Two-electron density-matrix bounds for 1-borylbutadiene (C₄H₇B), (4e, 5o)

The model geometry is planar Cs, with these bond lengths in Å: C1–C2 1.33; C2–C3 1.44; C3–C4 1.35; B–C4 1.53; C1–H1 1.08; C1–H2 1.08; C2–H3 1.08; C3–H4 1.08; C4–H5 1.09; B–H6 1.17; B–H7 1.17. Angles: C4–C3–C2 125°, C1–C2–C3 123°, B–C4–C3 124°, H4–C3–C2 116°, H3–C2–C3 116°, H5–C4–C3 116°, H1–C1–C2 121°, H2–C1–C2 122°, H6–B–C4 120°, H7–B–C4 120°. Dihedrals: C4–C3–C2–C1 180°, B–C4–C3–C2 180°, H1–C1–C2–C3 0°, H6–B–C4–C3 0°. H is the Coulomb Hamiltonian of 4 electrons in the 5 natural orbitals of a ¹A′ CASSCF/cc-pVDZ solution, with 16 inner orbitals (16 a′) kept full. This finite model is defined by its integrals in double precision, and its lower bounds say nothing about the continuum.

Orbitals (Cs labels; main atomic weights; outer means beyond the valence shells):
1 (a″): π(C–C); C2 2p 33%, C3 2p 30%, C1 2p 18%
2 (a″): π(C–C, B–C); C4 2p 33%, C1 2p 31%, C2 2p 16%
3 (a″): mixed π; C1 2p 35%, C4 2p 24%, C3 2p 20%
4 (a″): π*(C–C); C3 2p 35%, C2 2p 33%, C1 2p 16%
5 (a″): partly outer

The determinant Φ with occupations |22000⟩ lies at −180.1924 hartree. E is H's lowest singlet eigenvalue, in millihartree (mEh) from there, and −E will be called the correlation energy. How closely does each positivity condition bound E, and what does it forbid?

Energy bounds are rounded outwards (lower ones down, upper ones up). The gaps and percentages that follow come from the printed numbers, and are rounded down where marked ≥.

⟨H⟩ is linear in the one- and two-electron density matrices (the moments), so its minimum under conditions that every state obeys is a lower bound, here certified in interval arithmetic. The minimizing moments are called the optimum. With annihilators a, occupations n = a†a and their total N, ⟨B†B⟩ ≥ 0 for any linear combination B of monomials aa (D), a†a† (Q) or a†a (G). For aaa (T1) or a†aa (T2), the three-electron terms cancel in ⟨B†B + BB†⟩ ≥ 0. The moments are spin-invariant, and obey the sum rules ⟨X(N − 4)⟩ = ⟨XS_z⟩ = 0 for X = 1 or a†a. So the 4 electrons form 3 singlet and 3 triplet pairs, and the 6 holes 6 and 9. The 190 distinct moments fill blocks of these sizes.
operators | A′ | A″
D, Q, spin 0 | 15 | 0
D, Q, spin 1 | 10 | 0
G, spin 0 | 25 | 0
G, spin 1 | 25 | 0
T1, spin 1/2 | 0 | 40
T1, spin 3/2 | 0 | 10
T2, spin 1/2 | 0 | 125
T2, spin 3/2 | 0 | 50

H couples Φ by V = 115 mEh to a function with occupations |11110⟩ that lies Δ = 918 above it, so those two alone reach about Δ/2 − √(V² + Δ²/4) = −14. Full CI (50 ¹A′ functions) gives a state Ψ with the leading weights |22000⟩ 0.913, |11110⟩ 0.033, |20200⟩ 0.032, |02200⟩ 0.0075, |02020⟩ 0.0059, |20020⟩ 0.0039 and occupations 1.935, 1.889, 0.116, 0.056, 0.005. Ψ proves E ≤ −56.7080 and is numerically exact, so a lower bound's gap to that is its own slack. Among cheaper upper bounds, CISD (28 functions) gives −54.6 and CISDT (44 functions) gives −54.80.

In the ladder, Pauli caps each spin orbital at one electron. An eigenvalue is the least value of a condition's mean square over B with coefficients of norm 1, and the last column has those below −10⁻⁵ of the next two conditions, at each optimum.
conditions | E ≥ | gap | gap over −E | seconds | eigenvalues
D | −507 | 450.292 | 794% | 0.03 | Q −0.99, G −2.0
D+Pauli | −507 | 450.292 | 794% | 0.03 | Q −0.99, G −2.0
DQ | −81.3 | 24.592 | 43% | 0.04 | G −0.17, T1 −0.11
DG | −58.706 | 1.998 | 3.5% | 0.07 | Q −0.015, T1 −0.015
DQG | −58.450 | 1.742 | 3.1% | 0.08 | T1 −0.0061, T2 −0.010
DQG+T1 | −56.8407 | 0.1327 | 0.23% | 0.1 | T2 −0.00051
DQG+T2 | −56.7095 | 0.0015 | 0.0026% | 0.4 | –
DQG+T1+T2 | −56.7094 | 0.0014 | 0.0025% | 0.5 | –

The D+Pauli optimum violates Q, for example on orbitals 1 [π(C–C)] and 2 [π(C–C, B–C)]. Take B₁ = a†₂↑a†₂↓ and B₂ = a†₁↑a†₁↓.
rounded mean of | Ψ | D+Pauli
B₁†B₁ = (1−n₂↑)(1−n₂↓) = 1 − n₂↑ − n₂↓ + n₂↑n₂↓ | 0.038 | 0.488
B₂†B₂ = (1−n₁↑)(1−n₁↓) = 1 − n₁↑ − n₁↓ + n₁↑n₁↓ | 0.015 | 0.439
B₁†B₂ = a₂↓a₂↑a†₁↑a†₁↓ = a†₁↑a†₁↓a₂↓a₂↑ | 0.021 | −1.395
In the last column the cross term's size exceeds the Cauchy–Schwarz limit √(0.488×0.439) = 0.463. For B = B₁ + B₂, ⟨B†B⟩ = 0.488 + 0.439 − 2×1.395 = −1.863, against 0.095 in Ψ. In all, Q closes 95% of the D+Pauli gap. Imposing this 2×2 block alone gives E ≥ −333, or 41% of the gain from Q. All of Q on these 2 orbitals gives E ≥ −192.5, or 74% of that gain.

The DQ optimum violates G, for example on orbitals 1 [π(C–C)] and 2 [π(C–C, B–C)]. Take B₁ = a†₂↓a₁↓ and B₂ = a†₁↑a₂↑.
rounded mean of | Ψ | DQ
B₁†B₁ = n₁↓(1−n₂↓) = n₁↓ − n₁↓n₂↓ | 0.053 | 0.009
B₂†B₂ = (1−n₁↑)n₂↑ = n₂↑ − n₁↑n₂↑ | 0.030 | 0.004
B₁†B₂ = a†₁↓a₂↓a†₁↑a₂↑ = a†₁↑a†₁↓a₂↓a₂↑ | 0.021 | 0.032
In the last column the cross term's size exceeds the Cauchy–Schwarz limit √(0.009×0.004) = 0.006. For B = B₁ − B₂, ⟨B†B⟩ = 0.009 + 0.004 − 2×0.032 = −0.051, against 0.041 in Ψ. In all, G closes 93% of the DQ gap. Imposing this 2×2 block alone gives E ≥ −80.6, or 3.1% of the gain from G. All of G on these 2 orbitals gives E ≥ −80.5, or 3.5% of that gain.

The DG optimum violates Q, for example on orbitals 1 [π(C–C)], 2 [π(C–C, B–C)], 3 [mixed π] and 4 [π*(C–C)]. Take B₁ = a†₄↑a†₄↓, B₂ = a†₃↑a†₃↓, B₃ = a†₂↑a†₂↓ and B₄ = a†₁↑a†₁↓.
rounded mean of | Ψ | DG
B₁†B₁ = (1−n₄↑)(1−n₄↓) = 1 − n₄↑ − n₄↓ + n₄↑n₄↓ | 0.955 | 0.959
B₂†B₂ = (1−n₃↑)(1−n₃↓) = 1 − n₃↑ − n₃↓ + n₃↑n₃↓ | 0.925 | 0.933
B₃†B₃ = (1−n₂↑)(1−n₂↓) = 1 − n₂↑ − n₂↓ + n₂↑n₂↓ | 0.038 | 0.040
B₄†B₄ = (1−n₁↑)(1−n₁↓) = 1 − n₁↑ − n₁↓ + n₁↑n₁↓ | 0.015 | 0.017
B₁†B₂ = a₄↓a₄↑a†₃↑a†₃↓ = a†₃↑a†₃↓a₄↓a₄↑ | 0.018 | 0.021
B₁†B₃ = a₄↓a₄↑a†₂↑a†₂↓ = a†₂↑a†₂↓a₄↓a₄↑ | −0.063 | −0.075
B₁†B₄ = a₄↓a₄↑a†₁↑a†₁↓ = a†₁↑a†₁↓a₄↓a₄↑ | −0.080 | −0.107
B₂†B₃ = a₃↓a₃↑a†₂↑a†₂↓ = a†₂↑a†₂↓a₃↓a₃↑ | −0.173 | −0.184
B₂†B₄ = a₃↓a₃↑a†₁↑a†₁↓ = a†₁↑a†₁↓a₃↓a₃↑ | −0.085 | −0.088
B₃†B₄ = a₂↓a₂↑a†₁↑a†₁↓ = a†₁↑a†₁↓a₂↓a₂↑ | 0.021 | 0.013
For B = B₁ + B₂ + 4B₃ + 4B₄, the last column gives ⟨B†B⟩ = 0.959 + 0.933 + 16×0.040 + 16×0.017 + 2×0.021 − 8×0.075 − 8×0.107 − 8×0.184 − 8×0.088 + 32×0.013 = −0.370, against 0.228 in Ψ. In all, Q closes 13% of the DG gap. Imposing this 4×4 block alone gives E ≥ −58.607, or 39% of the gain from Q. All of Q on these 4 orbitals gives E ≥ −58.483, or 87% of that gain.

The DQG optimum violates T1, for example on orbitals 1 [π(C–C)], 3 [mixed π] and 4 [π*(C–C)]. Take B₁ = a₄↓a₃↑a₁↑ and B₂ = a₄↑a₃↑a₁↓ (braces are anticommutators).
rounded mean of | Ψ | DQG
{B₁†, B₁} = n₁↑n₃↑n₄↓ + (1−n₁↑)(1−n₃↑)(1−n₄↓) = 1 − n₁↑ − n₃↑ − n₄↓ + n₁↑n₃↑ + n₁↑n₄↓ + n₃↑n₄↓ | 0.0125 | 0.0050
{B₂†, B₂} = n₁↓n₃↑n₄↑ + (1−n₁↓)(1−n₃↑)(1−n₄↑) | 0.0022 | 0.0008
{B₁†, B₂} = [n₃↑ + (1−n₃↑)]a†₁↑a†₄↓a₄↑a₁↓ = a†₁↑a†₄↓a₄↑a₁↓ | 0.0038 | 0.0056
In the last column the cross term's size exceeds the Cauchy–Schwarz limit √(0.0050×0.0008) = 0.0020. For B = B₁ − B₂, ⟨B†B + BB†⟩ = 0.0050 + 0.0008 − 2×0.0056 = −0.0054, against 0.0071 in Ψ. In all, T1 closes 92% of the DQG gap. Imposing this 2×2 block alone gives E ≥ −58.167, or 18% of the gain from T1. All of T1 on these 3 orbitals gives E ≥ −58.046, or 25% of that gain.

The DQG optimum violates T2, for example on orbitals 1 [π(C–C)], 2 [π(C–C, B–C)] and 4 [π*(C–C)]. Take B₁ = a†₄↓a₄↑a₂↑ and B₂ = a†₁↓a₂↑a₁↑.
rounded mean of | Ψ | DQG
{B₁†, B₁} = n₂↑n₄↑(1−n₄↓) + (1−n₂↑)(1−n₄↑)n₄↓ = n₄↓ + n₂↑n₄↑ − n₂↑n₄↓ − n₄↑n₄↓ | 0.0117 | 0.0041
{B₂†, B₂} = n₁↑(1−n₁↓)n₂↑ + (1−n₁↑)n₁↓(1−n₂↑) | 0.0015 | 0.0005
{B₁†, B₂} = −[n₂↑ + (1−n₂↑)]a†₁↓a†₄↑a₄↓a₁↑ = −a†₁↓a†₄↑a₄↓a₁↑ | −0.0038 | −0.0056
In the last column the cross term's size exceeds the Cauchy–Schwarz limit √(0.0041×0.0005) = 0.0014. For B = B₁ + B₂, ⟨B†B + BB†⟩ = 0.0041 + 0.0005 − 2×0.0056 = −0.0066, against 0.0056 in Ψ. In all, T2 closes 99.9% of the DQG gap. Imposing this 2×2 block alone gives E ≥ −58.087, or 21% of the gain from T2. All of T2 on these 3 orbitals gives E ≥ −57.683, or 44% of that gain.

The DQG+T1 optimum violates T2, for example on orbitals 1 [π(C–C)], 2 [π(C–C, B–C)], 3 [mixed π] and 4 [π*(C–C)]. Take B₁ = a†₂↓a₄↑a₃↑, B₂ = a†₃↓a₄↑a₂↑, B₃ = a†₄↓a₃↑a₂↑ and B₄ = a†₁↓a₂↑a₁↑, with {B₁†, B₄} = 0.
rounded mean of | Ψ | DQG+T1
{B₁†, B₁} = (1−n₂↓)n₃↑n₄↑ + n₂↓(1−n₃↑)(1−n₄↑) = n₂↓ − n₂↓n₃↑ − n₂↓n₄↑ + n₃↑n₄↑ | 0.915375 | 0.914787
{B₂†, B₂} = n₂↑(1−n₃↓)n₄↑ + (1−n₂↑)n₃↓(1−n₄↑) | 0.037971 | 0.038234
{B₃†, B₃} = n₂↑n₃↑(1−n₄↓) + (1−n₂↑)(1−n₃↑)n₄↓ | 0.011547 | 0.011619
{B₄†, B₄} = n₁↑(1−n₁↓)n₂↑ + (1−n₁↑)n₁↓(1−n₂↑) | 0.001479 | 0.001618
{B₁†, B₂} = −[n₄↑ + (1−n₄↑)]a†₃↑a†₃↓a₂↓a₂↑ = −a†₃↑a†₃↓a₂↓a₂↑ | 0.173460 | 0.174066
{B₁†, B₃} = [n₃↑ + (1−n₃↑)]a†₄↑a†₄↓a₂↓a₂↑ = a†₄↑a†₄↓a₂↓a₂↑ | −0.063145 | −0.062653
{B₂†, B₃} = −[n₂↑ + (1−n₂↑)]a†₄↑a†₄↓a₃↓a₃↑ = −a†₄↑a†₄↓a₃↓a₃↑ | −0.017831 | −0.017970
{B₂†, B₄} = −[n₂↑ + (1−n₂↑)]a†₁↓a†₄↑a₃↓a₁↑ = −a†₁↓a†₄↑a₃↓a₁↑ | 0.000310 | 0.000316
{B₃†, B₄} = −[n₂↑ + (1−n₂↑)]a†₁↓a†₃↑a₄↓a₁↑ = −a†₁↓a†₃↑a₄↓a₁↑ | 0.000310 | 0.000316
For B = 2B₁ − 15B₂ − 13B₃ + 5B₄, the last column gives ⟨B†B + BB†⟩ = 4×0.914787 + 225×0.038234 + 169×0.011619 + 25×0.001618 − 60×0.174066 + 52×0.062653 − 390×0.017970 − 150×0.000316 − 130×0.000316 = −0.016925, against 0.028443 in Ψ. In all, T2 closes 99% of the DQG+T1 gap. Imposing this 4×4 block alone gives E ≥ −56.8379, or 2.1% of the gain from T2. All of T2 on these 4 orbitals gives E ≥ −56.8089, or 24% of that gain.

The optima's moments, here and above, are uncertified. In this selection, n with no arrow counts both spins, and S is an orbital's spin.
rounded mean of | Ψ | DQG+T1+T2 | DQG+T1 | DQG | DQ
n₁ | 1.935 | 1.935 | 1.935 | 1.934 | 1.900
n₂ | 1.889 | 1.889 | 1.888 | 1.886 | 1.889
n₃ | 0.116 | 0.116 | 0.116 | 0.115 | 0.110
n₄ | 0.056 | 0.056 | 0.056 | 0.061 | 0.092
n₅ | 0.005 | 0.005 | 0.005 | 0.005 | 0.009
a†₃↑a†₃↓a₂↓a₂↑ | −0.173 | −0.173 | −0.174 | −0.181 | −0.204
a†₃↑a†₃↓a₁↓a₁↑ | −0.085 | −0.085 | −0.085 | −0.089 | −0.093
a†₄↑a†₄↓a₁↓a₁↑ | −0.080 | −0.080 | −0.081 | −0.103 | −0.183
S₁·S₂ | −0.024 | −0.024 | −0.024 | −0.015 | 0.001
S₃·S₄ | −0.023 | −0.023 | −0.023 | −0.015 | 0.002

So −56.7094 ≤ E ≤ −56.7080. CISD provably holds at least 54.6/58.450 ≥ 93.4% of the correlation energy by DQG, and 54.6/56.7094 ≥ 96.2% by DQG+T1+T2.